Bose–Hubbard model on the rhombic chain at filling 2

Each site of the infinite rhombic chain (each hub A is linked to the next through two B sites in parallel) holds any number of bosons, n = b†b. An A site (1/3 of all) has 4 neighbours, and a B site has 2 neighbours.
H = −Σ_⟨ij⟩ K_ij + Σ u_i, with K_ij = b_i†b_j + h.c. and u = 10n(n − 1).
Bound e, the lowest energy per site at mean density ⟨n⟩ = 2.

Bounds and percentage ranges are rounded outwards (lower ends down, upper ends up). Gaps and other percentages come from the printed numbers.

Anderson's bound writes H as a sum of overlapping cluster Hamiltonians h, each at least its lowest level. A chemical potential handles the density: replacing u by v = u − 30n shifts e by −60. Each h conserves N = Σ n, so small N can be diagonalized (levels at or near the minimum are rounded down, to certified floors). For the tail of large N, h is bounded by a sum of one-site floors, since ±K_ij ≤ n_i + n_j.
A bond, from A to B, has h = −K₁₂ + ¼v₁ + ½v₂. On |0, 4⟩, |1, 3⟩, |2, 2⟩, |3, 1⟩, |4, 0⟩ it is [0, −2, 0, 0, 0; −2, −45/2, −√6, 0, 0; 0, −√6, −30, −√6, 0; 0, 0, −√6, −45/2, −2; 0, 0, 0, −2, 0]. For N = 0…5 the lowest levels are 0, −15.131, −23.264, −28.808, −31.3723, −29.984. For whole n the floor is 2.5n² − 11n ≥ 5n − 25.5 on A and 5n² − 21n ≥ 5n − 33 on B, so h ≥ 5N − 58.5, which is at least −28.5 from N = 6 on. So e ≥ 60 + 4/3 × (−31.3723) ≥ 18.170.

For the star of bonds around an A site, let h be 0.91u − 24.9n at the centre, plus the mean of 1.14u − 28.8n − 2.96K over its 4 neighbours. For N = 0…12 the lowest levels are 0, −25.023, −34.078, −42.032, −49.472, −56.398, −62.274, −65.032, −67.034, −68.365, −68.8632, −66.55, −63.202. For whole n the floor is 9.1n² − 36.96n ≥ 3.6n − 44.72 on the centre and 2.85n² − 10.79n ≥ 3.6n − 17.52 on each of 4 tips, so h ≥ 3.6N − 114.8, which is at least −68 from N = 13 on.
For the star of bonds around a B site, let h be 0.43u − 12.3n at the centre, plus the mean of 0.045u − 0.9n − 0.52K over its 2 neighbours. For N = 0…9 the lowest levels are 0, −12.311, −16.082, −16.671, −17.15, −17.323, −17.332, −17.073, −16.625, −15.93. For whole n the floor is 4.3n² − 17.12n ≥ 0.9n − 18.84 on the centre and 0.225n² − 0.935n ≥ 0.9n − 3.74 on each of 2 tips, so h ≥ 0.9N − 26.32, which is at least −17.32 from N = 10 on.
The stars add up to H with u replaced by u − 26.7n, so e ≥ 53.4 + 1/3 × (−68.8632) + 2/3 × (−17.332) ≥ 18.890.

Trial states bound e from above. The best Gutzwiller product of one-site states that was found has probabilities P(0), P(1), … ≈ <0.001, 0.100, 0.794, 0.104, 0.002, <0.001, … with |⟨b⟩| = 0.93 on A, and <0.001, 0.061, 0.881, 0.057, 0.001, <0.001, … with |⟨b⟩| = 0.73 on B. From its unrounded amplitudes, on-site energy 21.5112 and hopping −1.8079 give e ≤ 19.704. Products of clusters of 2 and 1 sites, holding 1/4 of the bonds, give 19.615. A pair gas starts from n = 2 everywhere, with energy 20. Exciting a bond to (|3, 1⟩ + |1, 3⟩)/√2 costs Δ = 20, with matrix element τ = 2√3. Let ψ be the square root of a distribution that excites disjoint bonds with weight y² each, y = 0.15. As ψ ≥ 0 and no off-diagonal element of H is positive, other hops can be dropped, and a bond that is excited with probability w adds at most w(Δ − 2τ/y). The monomer–dimer recursion gives w ≥ 0.02025. With 4/3 bonds per site that adds at most −0.707, so e ≤ 19.293. Matrix-product states of bond dimension 2, 4, 8 and 12 give 19.443, 19.186, 19.135 and 19.132.

In the table, a cluster's bonds first have equal weights within a class, each with its share of its ends. Then each u, n and bond gets its own weight. The chemical potential is optimized for every entry. Sectors up to the listed N (lower for a row's smaller clusters) are certified one by one, on symmetric states, which hold the lowest level by Perron–Frobenius. A double star is a bond and every bond that touches it. 'With all neighbours' adds every adjacent site, and all bonds among them. An asterisk means that the tail's floor is reached, so a higher N could do better. Gaps from the reweighted bounds to 19.132 are relative to T = 1.87, the size of the hopping energy in the matrix-product state.
clusters | sites | N ≤ | states in the largest sector | e ≥ (equal) | e ≥ (reweighted) | gap | seconds
bonds | 2 | 24 | 25 | 18.170 | 18.170 | 51% | 0.1
4-rings | 4 | 12 | 140 | 18.835 | 18.835 | 16% | 0.2
stars | 5, 3 | 15 | 295 | 18.812 | 18.891 | 13% | 0.5
double stars | 6 | 28 | 49686 | 18.910 | 19.022* | 5.9% | 61
bonds with all neighbours | 6 | 22 | 24388 | 18.951 | 19.030* | 5.5% | 16

For the bonds with all neighbours, leaving the weights of n, of u or of the bonds unoptimized gives 18.968, 18.958 or 18.978. With all weights free, also making equivalent sites agree on every P(n) up to n = 5 gives 19.031. Thus 19.031 ≤ e ≤ 19.132, and the Gutzwiller bound is too high by 30% to 36% of T.

With the hopping scaled by s, using reweighted stars:
s | e ≥ | Gutzwiller e ≤ | its largest |⟨b⟩|
1/4 | 19.944 | 20.000 | 0
1/2 | 19.754 | 20.000 | 0
3/4 | 19.404 | 19.994 | 0.42
5/4 | 18.236 | 19.147 | 1.08
3/2 | 17.469 | 18.438 | 1.16
2 | 15.686 | 16.751 | 1.24
As e is concave in s, the true hopping energy at s = 1 is at least (17.469 − 19.132)/0.5 = −3.326 and at most (19.132 − 19.754)/0.5 = −1.244.